Two equal rooms joined by three doors

The hard box 0 < x < 14, 0 < y < 11 has a thin hard wall at x = 7, open for 0 < y < 1, 4 < y < 5 and 8 < y < 11. Bound the lowest levels of the continuum −∇².

Bounds, including those on the lowest level's shift, are rounded outwards (lower ones down, upper ones up). Gaps and the shift come from the printed numbers.

Without the wall, the first levels are 317π²/23716 = 0.1319 and 170π²/5929 = 0.282987. With the doors shut, the first is 170π²/5929 = 0.282987. At energy E, the mode sin qy with q = mπ/11 has κ = √(q² − E), and with unit value at the wall and zero at both ends, its slope drops there by D = 2κ coth 7κ.

Weinstein's method lowers the levels by relaxing ψ = 0 on the wall to the single condition ∫gψ dy = 0. Take g = 1 on (1, 1.25), 3 on (1.25, 3.75), 12 on (3.75, 4), 11 on (5, 5.25), 5 on (5.25, 7.75) and 12 on (7.75, 8), so that G = ∫g sin qy dy = [cos(q) + 2 cos(5q/4) + 9 cos(15q/4) − 12 cos(4q) + 11 cos(5q) − 6 cos(21q/4) + 7 cos(31q/4) − 12 cos(8q)]/q. At E = 0.27:

m | κ | D | G | G²/D ≤
1 | 0.4340887i | −8.4014 | 24.3784 | −70.73
2 | 0.2372 | 0.5100 | 0.815 | 1.31
3 | 0.68125 | 1.3627 | −3.1283 | 7.19
4 | 1.0174 | 2.035 | 6.820 | 22.86
5 | 1.330 | 2.660 | −3.0555 | 3.51
6 | 1.633 | 3.266 | −2.247 | 1.55
7 | 1.9305 | 3.861 | 0.566 | 0.09
8 | 2.225 | 4.450 | −2.022 | 0.92
9 | 2.5173 | 5.035 | 3.209 | 2.05
10 | 2.8083 | 5.617 | −2.241 | 0.90

The later terms add at most 26.53, for a total of at most −3.82. A negative total means that the constraint removes the one level below E, so λ₁ ≥ 0.27. From above, let ψ solve −∇²ψ = Eψ in each room. Across the doors it is piecewise linear, with 0 at the ends and 1 at 0.5, 5 at 4.5, 6 at 8.5 and 6 at 9.5. Its transform is F = [4 sin(q/2) − 2 sin(q) − 10 sin(4q) + 20 sin(9q/2) − 10 sin(5q) − 12 sin(8q) + 12 sin(17q/2) + 4 sin(19q/2)]/q². At E = 0.274:

m | κ | D | F | F²D ≤
1 | 0.4386719i | −12.3555 | 7.99482 | −789.7
2 | 0.22862 | 0.4961 | −7.783 | 30.1
3 | 0.6783 | 1.357 | 8.734 | 103.6
4 | 1.0154 | 2.031 | −10.165 | 209.9
5 | 1.3286 | 2.657 | 5.213 | 72.3
6 | 1.6317 | 3.263 | 1.946 | 12.4
7 | 1.9295 | 3.859 | −0.551 | 1.2
8 | 2.224 | 4.448 | 1.416 | 9.0
9 | 2.5165 | 5.033 | −3.348 | 56.5
10 | 2.8076 | 5.615 | 1.455 | 11.9

The later terms add at most 247.1, for a total of at most −35.7. This has the sign of ∫|∇ψ|² − Eψ², so λ₁ ≤ 0.274. With several functions of each kind the sums become matrices, whose negative eigenvalues count the levels. The first row below starts afresh, with a constant g on each piece of wall and a single hat function in each door, and later rows subdivide these, most finely near the wall's tips. Levels that the first row already fixes to within 0.05% are left out.

functions g, ψ | λ₁ | λ₃ | λ₅ | λ₁'s gap/shift | time
2, 3 | 0.2663 to 0.2755 | 0.471 to 0.510 | 0.771 to 0.837 | 82% | 0.2 s
12, 8 | 0.2710 to 0.2727 | 0.5009 to 0.5035 | 0.8081 to 0.8164 | 15% | 0.2 s
24, 19 | 0.27160 to 0.27200 | 0.5017 to 0.5024 | 0.8106 to 0.8126 | 3.6% | 0.3 s
48, 44 | 0.271774 to 0.271808 | 0.5020 to 0.5021 | 0.8113 to 0.8116 | 0.30% | 0.5 s

The shift of λ₁ from the shut room is 0.01117 to 0.01122, and the table divides by the first. This shift is also the splitting from the lowest odd state, since that ignores the doors.